Rydberg blockade on a 14-site patch of the maple-leaf lattice, at detuning Δ = 6

14 atoms sit on a triangular grid of spacing 1 (dots are empty):
 1   2   3   .
   4   5   6
 .   .   7   8
   9  10  11
12  13  14   .
A radius of 1.3 blockades 25 pairs. No such pair may be doubly excited. In units of half the Rabi frequency, H = −Σ σˣᵢ − Δk on the allowed configurations, where k counts excited atoms and Δ = 6. Bound the lowest energy E₀.

Bounds, including those on Hψ/ψ, ⟨k⟩ and the cliques' levels, are rounded outwards (lower ones down, upper ones up) unless marked ≈. Widths come from the printed bounds.

Keeping the blockade only inside the cliques {1,4}, {2,3,5}, {6,7,8}, {9,12,13}, {10,11,14} enlarges the space, which can only lower the energy. Each clique is then a superatom whose drive grows as √size, with lowest level −(6 + √(36 + 4×3))/2 > −6.465 and −(6 + √(36 + 4×2))/2 > −6.317, so E₀ ≥ −4×6.465 − 6.317 = −32.177.

Off-diagonal elements are ≤ 0, so E₀ ≥ min Hψ/ψ for any ψ > 0 (Barta). The N(k) configurations with k excitations leave at most F(k) atoms free to be excited. Take ψ = 2.3ᵏ. Then Hψ/ψ (last column) is lowest for an excited set that leaves the most free:
k | N | such a set | its free atoms | F | −k/2.3 − 6k − 2.3F ≥
0 | 1 | {} | {1…14} | 14 | −32.2
1 | 14 | {1} | {3,5…14} | 11 | −31.74
2 | 66 | {1,3} | {7…14} | 8 | −31.27
3 | 123 | {1,3,8} | {9,10,12,13,14} | 5 | −30.81
4 | 82 | {1,3,7,14} | {9,12} | 2 | −30.34
5 | 13 | {1,3,7,9,14} | {} | 0 | −32.18
So this ψ gives E₀ ≥ −32.20. From above, ψ = 7.2ᵏ weights the rows by N×51.84ᵏ, mostly k = 4 (10.8%) and k = 5 (88.9%). The unrounded weights give ⟨k⟩ ≥ 4.8855, so E₀ ≤ −(6 + 2/7.2)⟨k⟩ ≤ −30.67.

Now let ψ be any function of k. Barta gives E₀ ≥ −31.66 if every ratio r(k) = ψ(k+1)/ψ(k) has F(k)r(k) ≤ 31.66 − 6k − k/r(k−1). Rounding each down:
  r(0) = 31.66/14 → 2.261
  r(1) = (31.66 − 6 − 1/2.261)/11 → 2.292
  r(2) = (31.66 − 12 − 2/2.292)/8 → 2.348
  r(3) = (31.66 − 18 − 3/2.348)/5 → 2.476
  r(4) = (31.66 − 24 − 4/2.476)/2 → 3.022
and finally 31.66 − 30 − 5/3.022 ≈ 0.0055 ≥ 0. This is a tridiagonal eigenproblem with squared off-diagonals (k+1)F(k) = 14, 22, 24, 20, 10. Rayleigh's upper bound replaces F(k) by its mean (k+1)N(k+1)/N(k), giving 14, 2²×66/14 ≈ 18.9, 3²×123/66 ≈ 16.8, 4²×82/123 ≈ 10.7, 5²×13/82 ≈ 3.96.

Or each excited atom brings its own factor:
atoms | neighbours | factor | true occupation ≈
1, 12 | 1: {2,4} | 2.96 | 0.60
3, 14 | 3: {2,5,6} | 2.96 | 0.87
4, 9 | 4: {1,2,5} | 2.96 | 0.35
8 | 8: {6,7,11} | 2.96 | 0.68
2, 13 | 2: {1,3,4,5} | 0.52 | <0.0001
6, 11 | 6: {3,5,7,8} | 0.52 | <0.0001
5, 10 | 5: {2,3,4,6,7} | 2.96 | 0.10
7 | 7: {5,6,8,10,11} | 2.96 | 0.28
Of the 299 configurations, none is worse than the first of these three:
  {2,6,11,13} excited, none free: −24 − 4/0.52 ≥ −31.693
  {3,4,8,9,14} excited, none free: −30 − 5/2.96 ≥ −31.690
  {3,4,7,9,14} excited, none free: −30 − 5/2.96 ≥ −31.690
So E₀ ≥ −31.693, against −32.20 with one factor.

Barta's and Rayleigh's bounds, each optimized separately, with parameters counted after symmetry and widths relative to the 1.3278 that driving provably gains below −30:
  ψ(k), from the two tridiagonal eigenvalues (5 parameters): [−31.6557, −30.6859], 73%
  a factor per excited atom (8 parameters): [−31.6888, −31.3010], 29%
  × a function of k (12 parameters): [−31.5945, −31.3010], 22%
  × a factor per free atom (19 parameters, 0.1 s): [−31.3839, −31.3264], 4.3%
  × pair factors at distance 2 in the blockade graph (27 parameters, 0.1 s): [−31.3670, −31.3270], 3.0%
  eigenvector (all 299 configurations): [−31.3279, −31.3278]

With 27 parameters, the ψ found by minimizing ⟨H⟩ has min Hψ/ψ ≈ −38.19, while Barta's best ψ has ⟨H⟩ ≈ −31.3215.

Eigenvectors also give E₀ ≥ −30.1308 at Δ = 5.75 and −32.5288 at 6.25. By concavity in Δ, the ground state's ⟨k⟩ lies between 4(31.3278 − 30.1308) = 4.788 and 4(32.5288 − 31.3278) = 4.804. So a measurement finds one of the 13 maximum independent sets with probability ≥ ⟨k⟩ − 4 ≥ 0.788 (numerically 0.81).